Stability against breakup of charges (+3, +3, −2, −2, −2) of masses (3, 1, 1, 1, 1)

Five point charges move in continuous three-dimensional space, with H = Σ pᵢ²/2mᵢ + Σᵢ<ⱼ qᵢqⱼ/rᵢⱼ and ħ = 1. Particles 1 to 5 have charges +3, +3, −2, −2, −2 and masses 3, 1, 1, 1, 1. E is the bottom of the spectrum, at zero total momentum. No exclusion principle is imposed, as if identical particles were bosons or all had different internal states. Labels such as 13 name groups of particles. Is there a bound state, and by how much?

All bounds are rounded outwards (lower ones down, upper ones up). Percentages come from the printed numbers and, except the first trial function's, are rounded down.

By the HVZ theorem the continuum starts at the lowest breakup into two fragments. A trial energy proves binding only against lower bounds on those. A fragment with no attraction counts as 0, and a pair with attraction −g/r and ν = 1/mᵢ + 1/mⱼ has −g²/(2ν). Triples are bounded below by a verified local energy (Barta) or by their pairs, and quadruples by a splitting into triples. Upper bounds come from Gaussians or from their own breakups. Rounded outwards:
13, 14, 15: g = 6, ν = 4/3, energy −13.5
23, 24, 25: g = 6, ν = 2, energy −9
123, 124, 125: [−13.5213, −13.5000], not shown to be below its pair 13
134, 135, 145: [−17.4941, −17.4515], at least 29% below its pair 13
234, 235, 245: [−11.7818, −11.7576], at least 30% below its pair 23
1234, 1235, 1245: [−24.8232, −22.5000]
1345: [−20.2769, −17.4515]
2345: [−13.5194, −11.7576]

The breakups, up to symmetry, are:
fragments | their charges | energy
134 + 25 | −1, +1 | [−26.4941, −26.4515]
234 + 15 | −1, +1 | [−25.2818, −25.2576]
1234 + 5 | +2, −2 | [−24.8232, −22.5000]
1345 + 2 | −3, +3 | [−20.2769, −17.4515]
123 + 45 | +4, −4 | [−13.5213, −13.5000]
2345 + 1 | −3, +3 | [−13.5194, −11.7576]
345 + 12 | −6, +6 | 0
The lowest is 134 + 25. If the lowest breakup has oppositely charged fragments, their 1/r tail binds them. Here every breakup is of that type. So the system is bound whatever a trial function gives.

A first trial function is exp(−Σ aᵢⱼrᵢⱼ²), with a₁₃ = a₁₄ = a₁₅ = 2.2, a₂₃ = a₂₄ = a₂₅ = 0.76 and the rest zero. Its kinetic energy is (3/2)Σaν ≈ (3/2)(3 × 2.2 × 4/3 + 3 × 0.76 × 2) ≈ 20.04. Each ⟨1/r⟩ is √(8/(πΩ)), where Ω is the pair's resistance in a network of conductances aᵢⱼ: Ω₁₂ = 0.5901, Ω₁₃ = Ω₁₄ = Ω₁₅ = 0.3767, Ω₂₃ = Ω₂₄ = Ω₂₅ = 0.6638, Ω₃₄ = Ω₃₅ = Ω₄₅ = 0.6757. The potential energy is 9 × 2.077 − 18 × 2.600 − 18 × 1.959 + 12 × 1.941 ≈ −40.08. The total, about −20.04, is 24% short of −26.4941.

Sums of such Gaussians, symmetrized and with every aᵢⱼ locally optimized as a random search adds terms, under a growing cap on their widths, give in ball arithmetic the upper bounds U. Margins are relative, and rounded down.
Gaussians | U | margin below −26.4941 | below −26.4515 (no proof) | seconds
1 | −24.83 | −6.29% | −6.14% | 0.02
4 | −28.18 | 6.36% | 6.53% | 0.1
12 | −29.22 | 10.2% | 10.4% | 0.6
35 | −29.4701 | 11.2% | 11.4% | 2.0
100 | −29.5180 | 11.4% | 11.5% | 7.9
300 | −29.5246 | 11.4% | 11.6% | 39

U first passes −26.4941 with four Gaussians. The system is bound, by at least 3.03. A separate splitting of H into triples gives E ≥ −38.960, so the binding energy is at most 12.6.

In the last trial state (⟨1/r⟩ is rounded so as to raise the energy, and ⟨r⟩ is uncertified):
pairs | qᵢqⱼ | ⟨1/r⟩ | ⟨r⟩ | ⟨r⟩ of the pair alone
12 | +9 | 1.7617 | 0.701 | –
13, 14, 15 | −6 | 3.0661 | 0.526 | 0.333
23, 24, 25 | −6 | 2.3079 | 0.642 | 0.500
34, 35, 45 | +4 | 1.8191 | 0.723 | –